The one-dimensional exponential model of [Li–He–H]³⁺

Three electrons on a continuous line repel by w(r) = exp(−r/3), in atomic units. Fixed nuclei of charges 3, 2 and 1 at x = −3, 1 and 3 attract each with v(x) = −3 exp(−|x + 3|/3) − 2 exp(−|x − 1|/3) − exp(−|x − 3|/3). E is the lowest doublet, and E′ the lowest quartet. Nuclear repulsion is not included.

Bounds, including those on v and orbital energies, are rounded outwards (lower ones down, upper ones up). Gaps come from the printed numbers.

Cutting the line at ±10 with Neumann conditions can only lower E, and v ≥ −0.356 outside. With one, two or three electrons out there, their repulsion dropped and the rest bounded as below, the energy is at least −5.517 − 0.356 = −5.873, −3.017 − 2 × 0.356 = −3.729 or −3 × 0.356 = −1.068. So a lower bound for |x| < 10 holds on the whole line, up to −5.873.

At the nuclei, v(−3) = −3 − 2 exp(−4/3) − exp(−2) = −3.663, v(1) = −3 exp(−4/3) − 2 − exp(−2/3) = −3.304 and v(3) = −3 exp(−2) − 2 exp(−2/3) − 1 = −2.433. Inside the cuts, orbitals 1 to 5 have energies of at least −3.017, −2.795, −2.323, −1.949, −1.592. Dropping w gives E ≥ −2 × 3.017 − 2.795 = −8.829.

A preliminary trial state gives E ≤ −7.45. Bazley's inequality w ≥ P[P(w + c)⁻¹P]⁻¹P − c holds for any projection P and shift c > 0. If P keeps the orbital products with energy under the cutoff −7.45 + 3c, all others stay at or above −7.45, and a finite matrix gives the bound. Projected singly, the pairs in the orbitals (1,1,2), even or odd under exchange, would trade means for harmonic means:
pair | number | ⟨w⟩ | 1/⟨1/(w + 0.2)⟩ − 0.2
(1,1) even | 1 | 0.683 | 0.624
(1,2) odd | 1.5 | 0.436 − 0.088 ≈ 0.348 | 0.317
(1,2) even | 0.5 | 0.436 + 0.088 ≈ 0.524 | 0.437
First order is about −8.829 + 0.683 + 1.5 × 0.348 + 0.5 × 0.524 ≈ −7.362. The cutoff −6.85 keeps 27 doublets and gives −7.465. The best trial state's main configurations in the first eight orbitals have these uncertified weights.
orbitals | energy | in that matrix's lowest state | in the best trial state
(1,1,2) | −2 × 3.017 − 2.795 = −8.829 | 0.8729 | 0.8708
(1,1,3) | −2 × 3.017 − 2.323 = −8.357 | 0.0694 | 0.0696
(1,2,3) | −3.017 − 2.795 − 2.323 = −8.135 | 0.0256 | 0.0244
(1,1,4) | −2 × 3.017 − 1.949 = −7.983 | 0.0215 | 0.0218
(1,2,5) | −3.017 − 2.795 − 1.592 = −7.404 | 0.0028 | 0.0033
(1,2,4) | −3.017 − 2.795 − 1.949 = −7.761 | 0.0028 | 0.0030
(2,2,3) | −2 × 2.795 − 2.323 = −7.913 | 0.0018 | 0.0020
all others | – | 0.0032 | 0.0051

Rayleigh–Ritz with walls at ±10 gives upper bounds, and gaps are relative to w's effect, 1.37.
c | cutoff | Neumann states | lower | upper | gap | time
0.2 | −6.85 | 27 | −7.4642 | −7.4565 | 0.56% | 30 ms
0.5 | −5.95 | 72 | −7.4610 | −7.4585 | 0.18% | 40 ms
1 | −4.45 | 239 | −7.45986 | −7.45900 | 0.063% | 60 ms
2 | −1.45 | 1062 | −7.45940 | −7.45915 | 0.018% | 0.49 s
So −7.45940 ≤ E ≤ −7.45915. Removing electrons in turn (the least spin is lowest, by Lieb–Mattis) leaves [Li–He–H]⁴⁺ in [−5.51700, −5.51698], costing 1.94215 to 1.94242, then [Li–He–H]⁵⁺ in [−3.01644, −3.01643], costing 2.50054 to 2.50057.

The same method encloses the other state.
state | bound without w (inside the cuts) | main orbitals and weight | lower | upper | minus E
lowest quartet | −8.135 | (1,2,3), 90% | −7.000145 | −7.000129 | [0.459005, 0.459271]

Moving the three nuclei gives:
spacings | nuclear repulsion | that plus E | E′ − E
3, 1 | 2w(1) + 6w(3) + 3w(4) = 4.4311 | [−4.05319, −4.05276] | [0.65848, 0.65900]
3.5, 1.5 | 2w(1.5) + 6w(3.5) + 3w(5) = 3.6481 | [−4.28087, −4.28046] | [0.52447, 0.52495]
4, 2 | 2w(2) + 6w(4) + 3w(6) = 3.014423 | [−4.44498, −4.44472] | [0.459005, 0.459271]
4.5, 2.5 | 2w(2.5) + 6w(4.5) + 3w(7) = 2.4989 | [−4.57535, −4.57443] | [0.44397, 0.44494]
5.5, 3.5 | 2w(3.5) + 6w(5.5) + 3w(9) = 1.7314 | [−4.7700, −4.7689] | [0.48824, 0.48942]
The total falls at each step outwards.